A Peierls distortion of the spinless t–V model on the three-leg ladder at n = 1/3

Spinless fermions move on an infinite one-dimensional lattice with sites A, B, C, D, E and F in each cell. Each cell's bonds, with the far end's cell offset in brackets, are of three types:
  α (legs): A–D, C–F, D–A(1), F–C(1), with t = 1
  β (legs): B–E, E–B(1), with t = 1
  γ (rungs): A–B, B–C, D–E, E–F, with t = 1.5
Coordination numbers are 3 for A, C, D and F, and 4 for B and E.

  H = Σ_bonds [−t T_ij + V n_i n_j],

with T_ij = c†_i c_j + h.c. and n_i = c†_i c_i. Here V = 1. There are n = 1/3 fermions per site, or 2 per cell, and e is the ground-state energy per site. A static distortion multiplies t by 1 + u on A–D and F–C(1), and by 1 − u on C–F and D–A(1), at an elastic cost Ku² per site, with |u| ≤ 1. For which K does the minimum of Φ = e(u) + Ku² provably lie at u ≠ 0, and where?

Bounds on e, Φ and |u| are rounded outwards (lower ones down, upper ones up), and the limits on K down. Gaps come from the printed numbers.

Lower bounds come from Anderson's argument. In a symmetry-averaged state equivalent terms have equal means, so one cell of H − μ Σ n_i has the same mean as any cluster operator h with the same total coefficient for each type of term. That mean is at least the lowest level of h over all particle numbers. The equivalent sites are A ~ C ~ D ~ F and B ~ E. At u ≠ 0 only the symmetries that keep the distortion count, so some types split. The coefficients are optimized on the sites A0 B0 C0 D0 E0 F0, and then on A0 B0 C0 D0 E0 F0 A1 B1 C1 D1 E1 F1 B2, in 3 s a point. Sites are named by position, so B1 is site B of cell 1. Upper bounds are from matrix-product states of bond dimension up to 56. The gap between the two is given relative to the energy 0.9224 that the undistorted trial state gains over uncorrelated sites, filled at random. At u = 0 these have energy 0.1852.

At u = 0, with sites numbered from 1 as listed, the coefficients on six sites, at μ = 0, round to
  h = −4(T_14 + T_36)/2 − 2 T_25 − 6(T_12 + T_23 + T_45 + T_56)/4 + 4(n_1 n_4 + n_3 n_6)/2 + 2 n_2 n_5 + 4(n_1 n_2 + n_2 n_3 + n_4 n_5 + n_5 n_6)/4.
With 0, 1, 2, … fermions the lowest levels are about 0.00, −4.12, −5.897, −5.07, −2.40, 2.32, 10.00. The proved minimum gives e ≥ −5.8972/6 ≥ −0.9829.

At u = 0.5, the coefficients on six sites, at μ = 0, round to
  h = −3 T_14 − 2 T_25 − T_36 − 3.85(T_12 + T_45)/2 − 2.15(T_23 + T_56)/2 + 2 n_1 n_4 + 2 n_2 n_5 + 2 n_3 n_6 + 2.29(n_1 n_2 + n_4 n_5)/2 + 1.71(n_2 n_3 + n_5 n_6)/2 + 0.52(n_1 + n_4)/2 − 0.52(n_3 + n_6)/2.
The levels are about 0.00, −4.48, −5.897, −5.07, −2.62, 1.75, 10.00. The proved minimum gives e ≥ −5.8972/6 ≥ −0.9829.

The table's other lower bounds, including all those on 13 sites, come from separate certificates that are not shown. Unless stated otherwise, what follows uses the better lower bound in each row.
u | lower bound, 6 sites | lower bound, 13 sites | upper bound | gap
0 | −0.9829 | −0.7703 | −0.7372 | 3.6%
0.1 | −0.9829 | −0.7718 | – | –
0.2 | −0.9829 | −0.7764 | −0.7508 | 2.8%
0.3 | −0.9829 | −0.7839 | −0.7632 | 2.2%
0.4 | −0.9829 | −0.7944 | −0.7781 | 1.8%
0.5 | −0.9829 | −0.8075 | −0.7953 | 1.3%
0.6 | −0.9829 | −0.8233 | −0.8142 | 0.99%
0.8 | −0.9829 | −0.8617 | −0.8568 | 0.53%
1 | −0.9829 | −0.9077 | – | –

The lattice distorts if some trial state has Φ below the lower bound at u = 0:
  u = 0.2: −0.7508 is too high
  u = 0.3: −0.7632 is too high
  u = 0.4: (−0.7703 + 0.7781)/0.4² proves it for K < 0.048
  u = 0.5: (−0.7703 + 0.7953)/0.5² proves it for K < 0.100
  u = 0.6: (−0.7703 + 0.8142)/0.6² proves it for K < 0.121
  u = 0.8: (−0.7703 + 0.8568)/0.8² proves it for K < 0.135
So u ≠ 0 for every K < 0.135. The bound from six sites would prove nothing. If the trial energy at u = 0 were exact, the limit would be 0.340.

A symmetry reverses u, and e is concave in u since H is linear in it. So between grid points e lies above the chords of the lower bounds. At K = 0.11 the best trial state has Φ ≤ −0.8568 + 0.11 × 0.8² ≤ −0.7864.
range of u | slope of the chord | Φ is at least | verdict
0 to 0.1 | −0.015 | −0.7709 | excluded
0.1 to 0.2 | −0.046 | −0.7720 | excluded
0.2 to 0.3 | −0.075 | −0.7740 | excluded
0.3 to 0.4 | −0.105 | −0.7768 | excluded
0.4 to 0.5 | −0.131 | −0.7800 | excluded
0.5 to 0.6 | −0.158 | −0.7837 | excluded
0.6 to 0.8 | −0.192 | −0.7913 | possible
0.8 to 1 | −0.23 | −0.7977 | possible
Solving for the crossings, and rounding outwards, leaves 0.64 ≤ |u| ≤ 1.

At K = 0.074, u = 0.8 gives Φ ≤ −0.8094, which leaves 0.73 ≤ |u| ≤ 1. At K = 0.2, u = 0.4 gives Φ ≤ −0.7461, which leaves |u| ≤ 0.69. At K = 0.7, u = 0 gives Φ ≤ −0.7372, which leaves |u| ≤ 0.25.